A lower bound worked in full for NSN, (4e, 4o)

The model geometry is linear, with these bond lengths in Å: each N–S 1.46. H is the Coulomb Hamiltonian of 4 electrons in the 4 natural orbitals of a ¹Ag CASSCF/cc-pVTZ solution, with 13 inner orbitals (5 ag, 4 b₁u, 2 b₂u, 2 b₃u) kept full.

Orbitals (D2h labels; main atomic weights):
1 (b₂g), 2 (b₃g): nonbonding π; N 2p 95%
3 (b₂u), 4 (b₃u): π*(N–S); N 2p 62%, S 3p 37%

With E_pq = Σ_σ a†_pσ a_qσ, and leaving out the constant energy of the nuclei and inner orbitals, H = Σ h_pq E_pq + ½ Σ (pq|rs)(E_pq E_rs − δ_qr E_ps). The integrals below, rounded to whole millihartrees (mEh), define this finite model, whose lower bounds say nothing about the continuum. Those not related to them by permutation symmetry are zero.
h₁₁ = −1597, h₂₂ = −1597, h₃₃ = −1300, h₄₄ = −1300
(11|11) = 415, (22|22) = 415, (33|33) = 431, (44|44) = 431, (11|22) = 384, (11|33) = 386, (11|44) = 413, (22|33) = 413, (22|44) = 386, (33|44) = 400
(12|12) = 15, (13|13) = 11, (14|14) = 150, (23|23) = 150, (24|24) = 11, (34|34) = 16
(12|34) = 13, (13|24) = 11, (14|23) = 129

Enclose its lowest singlet energy E by a trial state and a certificate short enough to check.

Energy bounds are rounded outwards (lower ones down, upper ones up), and floors on eigenvalues and the certificate's constant are rounded down. Gaps come from the printed energies.

The determinant Φ with occupations |2200⟩ has E₀ = 2h₁₁ + 2h₂₂ + (11|11) + (22|22) + 4(11|22) − 2(12|12) = −4052. These orthogonal functions have its spin:
E₃₂E₄₁Φ, with squared norm 4 and coupling to Φ −2(13|24) + 4(14|23) = 494
E₃₂²Φ/2, with coupling to Φ (23|23) = 150, lies −2h₂₂ + 2h₃₃ − (22|22) + (33|33) − 4(11|22) + 4(11|33) + 2(12|12) − 2(13|13) = 626 above it
E₄₁²Φ/2, with coupling to Φ (14|14) = 150
E₃₁²E₄₂²Φ/4, with coupling to Φ 0
On Φ and these, H − E₀ has the lower triangle [0; 494, 3654; 150, 490, 626; 150, 490, 0, 626; 0, 494, 150, 150, 1282]. The coefficients 1, −0.09, −0.16, −0.16, 0.07 give E ≤ −4052 − 101.71/1.0885 ≤ −4145.44. Full CI, which is numerically exact, gives E ≤ −4147.255, so the correlation energy E₀ − E is 95.255 mEh.

On 4 electrons, H is a sum over pairs of K = (h + h′)/3 + v, where h and h′ act on the pair's two electrons and v is their repulsion. A singlet has on average 3 singlet and 3 triplet pairs. Each costs at least K's lowest eigenvalue for its spin (the D condition). The normalized pair 11 has 2×(−1597)/3 + 415 = −649.7, and 12 has (−1597 − 1597)/3 + 384 ± 15. Here are K's blocks, as rounded lower triangles, each with a floor on its eigenvalues that was proved by exact elimination.
Singlet 11, 22, 33, 44: [−649.7; 15.0, −649.7; 11.0, 150.0, −435.7; 150.0, 11.0, 16.0, −435.7] ≥ −733.4
Singlet 12, 34: [−665.7; 140.0, −450.7] ≥ −734.8
Singlet 13, 24: [−568.7; 142.0, −568.7] ≥ −710.7
Singlet 14, 23: [−402.7; 24.0, −402.7] ≥ −426.7
Triplet 12, 34: [−695.7; −118.0, −482.7] ≥ −748.2
Triplet 13, 24: [−590.7; −116.0, −590.7] ≥ −706.7
Triplet 14, 23: [−702.7; 2.0, −702.7] ≥ −704.7
So E ≥ −3×734.8 − 3×748.2 = −4449.0, a gap of 317% of the correlation energy.

Holes give the Q condition. The full shell has the Fock elements F₁₁ = −1597 + 415 + 2×384 − 15 + 2×386 − 11 + 2×413 − 150 = 1008, F₂₂ = −1597 + 415 + 2×384 − 15 + 2×413 − 150 + 2×386 − 11 = 1008, F₃₃ = −1300 + 431 + 2×386 − 11 + 2×413 − 150 + 2×400 − 16 = 1352 and F₄₄ = −1300 + 431 + 2×413 − 150 + 2×386 − 11 + 2×400 − 16 = 1352, and the energy tr(h + F) = −1074. Its 4 holes have −F for h and the same repulsion, and form 3 singlet and 3 triplet pairs.
Singlet 11, 22, 33, 44: [−257.0; 15.0, −257.0; 11.0, 150.0, −470.3; 150.0, 11.0, 16.0, −470.3] ≥ −554.7
Singlet 12, 34: [−273.0; 140.0, −485.3] ≥ −554.9
Singlet 13, 24: [−389.7; 142.0, −389.7] ≥ −531.7
Singlet 14, 23: [−223.7; 24.0, −223.7] ≥ −247.7
Triplet 12, 34: [−303.0; −118.0, −517.3] ≥ −569.6
Triplet 13, 24: [−411.7; −116.0, −411.7] ≥ −527.7
Triplet 14, 23: [−523.7; 2.0, −523.7] ≥ −525.7
So E ≥ −1074 − 3×554.9 − 3×569.6 = −4447.5, a gap of 315%.

Subtracting squares first does better. Let γ_pq = ⟨E_pq⟩ and Γ_pq,rs = Σ_στ ⟨a†_pσ a†_qτ a_sτ a_rσ⟩ = Γ_qp,sr = Γ_rs,pq in a real state, so that ⟨H⟩ = Σ h_pq γ_pq + ½ Σ (pr|qs) Γ_pq,rs. ‖B‖² is ⟨B†B⟩ summed over any spin components, P†_pq = a†_p↑a†_q↓ + a†_q↑a†_p↓ (one term if p = q), and σ_pq = a†_p σ a_q with Pauli's matrices.
s₁ = ‖E₂₃ + 0.99E₁₄ + 0.36E₄₁ + 0.35E₃₂‖² = 0.1296γ₁₁ + 0.1225γ₂₂ + γ₃₃ + 0.9801γ₄₄ + 1.1097Γ₁₄,₄₁ + 1.1225Γ₂₃,₃₂ + 0.7128Γ₁₁,₄₄ + 1.413Γ₁₂,₄₃ + 2.232Γ₁₃,₄₂ + 0.7Γ₂₂,₃₃
s₂ = ‖P†₁₁ + 0.4P†₂₂ + 0.19P†₄₄ + 0.1P†₃₃‖² = 1.2061 − γ₁₁ − 0.16γ₂₂ − 0.01γ₃₃ − 0.0361γ₄₄ + 0.5Γ₁₁,₁₁ + 0.08Γ₂₂,₂₂ + 0.005Γ₃₃,₃₃ + 0.01805Γ₄₄,₄₄ + 0.4Γ₁₁,₂₂ + 0.1Γ₁₁,₃₃ + 0.19Γ₁₁,₄₄ + 0.04Γ₂₂,₃₃ + 0.076Γ₂₂,₄₄ + 0.019Γ₃₃,₄₄
s₃ = ‖E₁₂ + 0.92E₄₃ − 0.22E₂₁‖² = 0.0484γ₁₁ + γ₂₂ + 0.8464γ₃₃ + 1.0484Γ₁₂,₂₁ + 0.8464Γ₃₄,₄₃ − 0.44Γ₁₁,₂₂ + 1.84Γ₁₃,₂₄ − 0.4048Γ₁₄,₂₃
s₄ = ‖E₁₄ − 0.99E₂₃ − 0.05E₄₁ + 0.04E₃₂‖² = 0.0025γ₁₁ + 0.0016γ₂₂ + 0.9801γ₃₃ + γ₄₄ + 1.0025Γ₁₄,₄₁ + 0.9817Γ₂₃,₃₂ − 0.1Γ₁₁,₄₄ + 0.179Γ₁₂,₄₃ − 1.984Γ₁₃,₄₂ − 0.0792Γ₂₂,₃₃
s₅ = ‖E₁₃ + E₂₄‖² = γ₃₃ + γ₄₄ + Γ₁₃,₃₁ + Γ₂₄,₄₂ + 2Γ₁₄,₃₂
s₆ = ‖σ₂₃ + 0.35σ₁₄ − 0.2σ₃₂ − 0.13σ₄₁‖² = 0.0507γ₁₁ + 0.12γ₂₂ + 3γ₃₃ + 0.3675γ₄₄ − 0.2788Γ₁₄,₁₄ − 0.1394Γ₁₄,₄₁ − 2.08Γ₂₃,₂₃ − 1.04Γ₂₃,₃₂ + 0.273Γ₁₁,₄₄ + 0.8Γ₁₂,₃₄ + 0.4Γ₁₂,₄₃ − 1.504Γ₁₃,₂₄ − 0.752Γ₁₃,₄₂ + 1.2Γ₂₂,₃₃
s₇ = ‖P†₂₂ − 0.41P†₁₁ + 0.16P†₃₃ − 0.04P†₄₄‖² = 1.1953 − 0.1681γ₁₁ − γ₂₂ − 0.0256γ₃₃ − 0.0016γ₄₄ + 0.08405Γ₁₁,₁₁ + 0.5Γ₂₂,₂₂ + 0.0128Γ₃₃,₃₃ + 0.0008Γ₄₄,₄₄ − 0.41Γ₁₁,₂₂ − 0.0656Γ₁₁,₃₃ + 0.0164Γ₁₁,₄₄ + 0.16Γ₂₂,₃₃ − 0.04Γ₂₂,₄₄ − 0.0064Γ₃₃,₄₄

In ⟨H⟩ − 167s₁ − 78s₂ − 32.8s₃ − 48.8s₄ − 30.3s₅ − 22s₆ − 7s₇, these coefficients change:
constant: −1.2061×78 − 1.1953×7 ≥ −102.45
γ₁₁: −1597 − 0.1296×167 + 78 − 0.0484×32.8 − 0.0025×48.8 − 0.0507×22 + 0.1681×7 ≈ −1542.29
γ₂₂: −1597 − 0.1225×167 + 0.16×78 − 32.8 − 0.0016×48.8 − 0.12×22 + 7 ≈ −1633.5
γ₃₃: −1300 − 167 + 0.01×78 − 0.8464×32.8 − 0.9801×48.8 − 30.3 − 3×22 + 0.0256×7 ≈ −1637.93
γ₄₄: −1300 − 0.9801×167 + 0.0361×78 − 48.8 − 30.3 − 0.3675×22 + 0.0016×7 ≈ −1548.03
Γ₁₁,₁₁: 207.5 − 0.5×78 − 0.08405×7 ≈ 167.91
Γ₁₂,₂₁: 15 − 1.0484×32.8 ≈ −19.39
Γ₁₃,₃₁: 11 − 30.3 = −19.3
Γ₁₄,₁₄: 413 + 0.2788×22 ≈ 419.13
Γ₁₄,₄₁: 150 − 1.1097×167 − 1.0025×48.8 + 0.1394×22 ≈ −81.18
Γ₂₂,₂₂: 207.5 − 0.08×78 − 0.5×7 = 197.76
Γ₂₃,₂₃: 413 + 2.08×22 = 458.76
Γ₂₃,₃₂: 150 − 1.1225×167 − 0.9817×48.8 + 1.04×22 ≈ −62.48
Γ₂₄,₄₂: 11 − 30.3 = −19.3
Γ₃₃,₃₃: 215.5 − 0.005×78 − 0.0128×7 ≈ 215.02
Γ₃₄,₄₃: 16 − 0.8464×32.8 ≈ −11.76
Γ₄₄,₄₄: 215.5 − 0.01805×78 − 0.0008×7 ≈ 214.09
Γ₁₁,₂₂: 15 − 0.4×78 + 0.44×32.8 + 0.41×7 ≈ 1.1
Γ₁₁,₃₃: 11 − 0.1×78 + 0.0656×7 ≈ 3.66
Γ₁₁,₄₄: 150 − 0.7128×167 − 0.19×78 + 0.1×48.8 − 0.273×22 − 0.0164×7 ≈ 14.9
Γ₁₂,₃₄: 22 − 0.8×22 = 4.4
Γ₁₂,₄₃: 258 − 1.413×167 − 0.179×48.8 − 0.4×22 ≈ 4.49
Γ₁₃,₂₄: 26 − 1.84×32.8 + 1.504×22 ≈ −1.26
Γ₁₃,₄₂: 258 − 2.232×167 + 1.984×48.8 + 0.752×22 ≈ −1.38
Γ₁₄,₂₃: 26 + 0.4048×32.8 ≈ 39.28
Γ₁₄,₃₂: 22 − 2×30.3 = −38.6
Γ₂₂,₃₃: 150 − 0.7×167 − 0.04×78 + 0.0792×48.8 − 1.2×22 − 0.16×7 ≈ 6.32
Γ₂₂,₄₄: 11 − 0.076×78 + 0.04×7 ≈ 5.35
Γ₃₃,₄₄: 16 − 0.019×78 + 0.0064×7 ≈ 14.56
Sharing each, unrounded, among its equal moments gives new integrals, and a new K.
Singlet 11, 22, 33, 44: [−692.37; 1.10, −693.48; 3.66, 6.32, −661.91; 14.90, 5.35, 14.56, −603.85] ≥ −694.87
Singlet 12, 34: [−693.98; 4.45, −673.75] ≥ −694.92
Singlet 13, 24: [−693.37; −1.32, −693.81] ≥ −694.94
Singlet 14, 23: [−692.15; 0.34, −694.20] ≥ −694.26
Triplet 12, 34: [−655.21; −0.05, −650.23] ≥ −655.22
Triplet 13, 24: [−654.77; 0.06, −655.21] ≥ −655.22
Triplet 14, 23: [−529.80; 38.94, −569.23] ≥ −593.17
So E ≥ −102.45 − 3×694.94 − 3×655.22 = −4152.93, a gap of 6.0%, and with the short trial state −4152.93 ≤ E ≤ −4145.44.

What each square buys, with the weights optimized afresh each time:
square | E ≥ with those up to it | E ≥ with all but it
s₁ | −4183.4 | −4435
s₂ | −4170.5 | −4178.0
s₃ | −4164.1 | −4168.5
s₄ | −4160.6 | −4160.5
s₅ | −4159.4 | −4158.8
s₆ | −4157.8 | −4158.8
s₇ | −4152.7 | −4157.8

A semidefinite program over all squares of aa, a†a† and a†a (DQG) certifies −4151.26 (a gap of 4.2%, in 0.02 s). Adding T1 and T2′, the sums of two squares of cubic operators whose three-electron terms cancel, gives −4148.628 (a gap of 1.4%, in 0.04 s).